Three electrons in a row of four wells, in one dimension

Three electrons (ħ = m = 1) move in the continuum on the whole line, in the potential v(x) = −6 exp(−(x + 4.5)²/0.5625) − 6 exp(−(x + 1.5)²/0.5625) − 6 exp(−(x − 1.5)²/0.5625) − 6.5 exp(−(x − 4.5)²/0.5625). They have the softened Coulomb repulsion w(r) = 1/√(r² + 0.25). E is the lowest doublet, and E′ the lowest quartet.

Bounds, including those on v, orbital energies and Onsager's cost, are rounded outwards (lower ones down, upper ones up). Tabulated gaps come from the printed numbers.

Cutting the line at ±8 with Neumann conditions can only lower E, and v ≥ −0.001 outside. With one, two or three electrons out there, their repulsion dropped and the rest bounded as below, the energy is at least −8.349 − 0.001 = −8.350, −4.433 − 2 × 0.001 = −4.435 or −3 × 0.001 = −0.003. So a lower bound for |x| < 8 holds on the whole line, up to −8.350.

Inside the cuts, orbitals 1 to 4 have energies of at least −4.433, −4.038, −4.027, −4.016. Dropping w gives E ≥ −2 × 4.433 − 4.038 = −12.904.

Onsager: w is positive definite, so the three electrons with countercharges 0.7, 0.6, 0.5 and 0.9 at −4.5, −1.5, 1.5 and 4.5 have energy ≥ 0, self-terms included. In place of their repulsion, v gains 0.7w(|x + 4.5|) + 0.6w(|x + 1.5|) + 0.5w(|x − 1.5|) + 0.9w(|x − 4.5|), at a cost of ½(3 + 0.7² + 0.6² + 0.5² + 0.9²)w(0) + 1.17w(3) + 0.89w(6) + 0.63w(9) ≤ 5.513. The new levels inside the cuts give E ≥ −2 × 2.580 − 2.560 − 5.513 = −13.233, worse than dropping w.

A preliminary trial state gives E ≤ −11.87. Bazley's inequality w ≥ P[P(w + c)⁻¹P]⁻¹P − c holds for any projection P and shift c > 0. If P keeps the orbital products with energy under the cutoff −11.87 + 3c, all others stay at or above −11.87, and a finite matrix gives the bound. Projected singly, the pairs in the orbitals (1,1,2), even or odd under exchange, would trade means for harmonic means:
pair | number | ⟨w⟩ | 1/⟨1/(w + 0.7)⟩ − 0.7
(1,1) even | 1 | 1.547 | 1.473
(1,2) odd | 1.5 | 0.198 − 0.0002 ≈ 0.198 | 0.189
(1,2) even | 0.5 | 0.198 + 0.0002 ≈ 0.198 | 0.189
First order is about −12.904 + 1.547 + 1.5 × 0.198 + 0.5 × 0.198 ≈ −10.961. The cutoff −9.77 keeps 22 doublets and gives −11.879. The best trial state's main configurations in the first eight orbitals have these uncertified weights.
orbitals | energy | in that matrix's lowest state | in the best trial state
(1,2,3) | −4.433 − 4.038 − 4.027 = −12.498 | 0.2872 | 0.2859
(1,2,2) | −4.433 − 2 × 4.038 = −12.509 | 0.2768 | 0.2773
(1,3,3) | −4.433 − 2 × 4.027 = −12.487 | 0.1791 | 0.1797
(1,2,4) | −4.433 − 4.038 − 4.016 = −12.487 | 0.1598 | 0.1596
(1,3,4) | −4.433 − 4.027 − 4.016 = −12.476 | 0.0881 | 0.0882
(1,4,4) | −4.433 − 2 × 4.016 = −12.465 | 0.0082 | 0.0081
(1,1,3) | −2 × 4.433 − 4.027 = −12.893 | 0.0003 | 0.0003
all others | – | 0.0005 | 0.0009

Rayleigh–Ritz with walls at ±8 gives upper bounds, and gaps are relative to w's effect, 1.03.
c | cutoff | Neumann states | lower | upper | gap | time
0.7 | −9.77 | 22 | −11.8786 | −11.8739 | 0.46% | 20 ms
1 | −8.87 | 75 | −11.87562 | −11.87529 | 0.032% | 30 ms
2 | −5.87 | 248 | −11.875415 | −11.875388 | 0.0026% | 70 ms
3 | −2.87 | 630 | −11.8753990 | −11.8753944 | 0.00045% | 0.18 s
So −11.8753990 ≤ E ≤ −11.8753944. Even without w, the enclosures of the orbital energies would leave a gap of 1.8×10⁻⁶. The trial state has ⟨Σw⟩ ≈ 0.617 and largest natural occupations 1.036, 1.000, 0.964, under 0.001, with 1.00, 0.49, 0.51 and 1.00 electrons nearest to x = −4.5, −1.5, 1.5 and 4.5.

The same method encloses the other state.
state | bound without w (inside the cuts) | main orbitals and weight | lower | upper | minus E
lowest quartet | −12.498 | (1,2,3), 74% | −11.8752454 | −11.8752409 | [0.0001490, 0.0001581]

Other repulsions give:
w | E | E′ − E
0.1/√(r² + 0.25) | [−12.71820, −12.71805] | [0.28608, 0.28624]
0.25/√(r² + 0.25) | [−12.45235, −12.45155] | [0.11294, 0.11375]
0.5/√(r² + 0.25) | [−12.18434, −12.18433] | [0.00046, 0.00048]
1.5/√(r² + 0.25) | [−11.56747, −11.56746] | [0.00008, 0.00010]